An organic radical with 6 nuclei, in a field

An electron spin 1/2 has H = 200 Sᶻ + Σ A S·I (model values, MHz) with 1 × ¹⁹F (I = 1/2, A = 15), 4 × ¹⁹F (I = 1/2, A = 2) and 1 × ¹H (I = 1/2, A = −60). Bound the lowest energy E at M = Sᶻ + Σ Iᶻ = −3/2, 1/2 and 3/2.

Bounds are rounded outwards (lower ones down, upper ones up), and the pieces' minima and the coefficients in Hψ/ψ are rounded down. Gains and percentages come from the printed bounds.

A star of bonds has no sign problem, so by Perron–Frobenius each group's total spin K is maximal in the lowest state, K = (1/2, 2, 1/2). Give each a piece A S·K + βSᶻ − μm, with m = Sᶻ + Kᶻ. These sum to H − μM if Σβ = 200 + 2μ, and then E ≥ μM + the sum of their minima. Their lower Breit–Rabi levels are −A/4 − μm − ½√(A²(K+½)² + 2Aβm + β²), or AK/2 ± β/2 − μm in the stretched states m = ±(K+½). With μ = 0, β = (160, 40, 0) gives E ≥ −84.101 − 22.093 − 15.000 = −121.194 at every M.

Barta's bound is E ≥ min Hψ/ψ for any ψ > 0, with the off-diagonal elements made negative. View a group as 2K qubits with n up, and take ψ = Π zⁿ. To the diagonal energy, flip-flops add −Σ|A|z(2K − n)/2 with the electron up, and −Σ|A|n/(2z) with it down.

M = −3/2. The basis state Sᶻ = −1/2, Kᶻ = (1/2, −1, −1/2) gives E ≤ −(200 + 15×1/2 − 2×1 + 60×1/2)/2 = −117.75. With μ = −1.04 the minima are:
  A = 15, β = 153.92, at m = 0: −3.75 − ½√(15² + 153.92²) ≥ −81.075
  A = 2, β = 46, at m = −1/2: −0.5 − 0.52 − ½√(5² − 92 + 46²) ≥ −23.653
  A = −60, β = −2, at m = −1 (stretched): −15 + 1 − 1.04 ≥ −15.040
So E ≥ −81.075 − 23.653 − 15.040 + 1.56 = −118.208. With z = (20.79, 10.39, 1), Hψ/ψ is at least:
  electron up, Σn = 1: −118.235 + 163.425n₁ + 11.39n₂, least at (0, 0, 1): −118.235
  electron down, Σn = 2: −109.25 − 7.861n₁ − 1.097n₂, least at (1, 1, 0): −118.208
So E ≥ −118.235 by Barta. Diagonalizing 7 states certifies [−118.04578, −118.04577], with ⟨Kᶻ⟩ ≈ (0.50, −1.00, −0.50).

M = 1/2. The basis state Sᶻ = −1/2, Kᶻ = (1/2, 1, −1/2) gives E ≤ −(200 + 15×1/2 + 2×1 + 60×1/2)/2 = −119.75. With μ = −0.96 the minima are:
  A = 15, β = 150.91, at m = 0: −3.75 − ½√(15² + 150.91²) ≥ −79.577
  A = 2, β = 49.06, at m = 1/2: −0.5 + 0.48 − ½√(5² + 98.12 + 49.06²) ≥ −25.170
  A = −60, β = −1.89, at m = −1 (stretched): −15 + 0.945 − 0.96 ≥ −15.015
So E ≥ −79.577 − 25.170 − 15.015 − 0.48 = −120.242. With z = (20, 25, 1), Hψ/ψ is at least:
  electron up, Σn = 3: −170.75 + 157.5n₁ + 26n₂, least at (0, 2, 1): −118.75
  electron down, Σn = 4: −109.25 − 7.875n₁ − 1.04n₂, least at (1, 3, 0): −120.245
So E ≥ −120.245 by Barta. Diagonalizing 8 states certifies [−120.04925, −120.04924], with ⟨Kᶻ⟩ ≈ (0.50, 1.00, −0.50).

M = 3/2. The basis state Sᶻ = −1/2, Kᶻ = (1/2, 2, −1/2) gives E ≤ −(200 + 15×1/2 + 2×2 + 60×1/2)/2 = −120.75. With μ = 0 the minima are:
  A = 15, β = 160, at m = 0: −3.75 − ½√(15² + 160²) ≥ −84.101
  A = 2, β = 40, at m = 3/2: −0.5 − ½√(5² + 240 + 40²) ≥ −22.093
  A = −60, β = 0, at m = −1 (stretched): −15 + 0 ≥ −15.000
So E ≥ −84.101 − 22.093 − 15.000 = −121.194. With z = (21, 43, 1), Hψ/ψ is at least:
  electron up, Σn = 4: −250.25 + 165n₁ + 44n₂, least at (0, 3, 1): −118.25
  electron down, Σn = 5: −109.25 − 7.858n₁ − 1.024n₂, least at (1, 4, 0): −121.204
So E ≥ −121.204 by Barta. Diagonalizing 7 states certifies [−121.03621, −121.03620], with ⟨Kᶻ⟩ ≈ (0.50, 2.00, −0.50).

Each bound's distance from the upper end of E's enclosure, relative to that end's gain below the basis state. The last two bounds optimize a log ψ that is quadratic in the n's:
M | gain | pieces | Barta | quadratic, lower | quadratic, upper
−3/2 | 0.29577 | 55% | 64% | −118.04580 (0.010%) | −118.04577 (<0.01%)
1/2 | 0.29924 | 64% | 65% | −120.0550 (1.9%) | −120.04924 (<0.01%)
3/2 | 0.2862 | 55% | 59% | −121.03621 (<0.01%) | −121.03620 (<0.01%)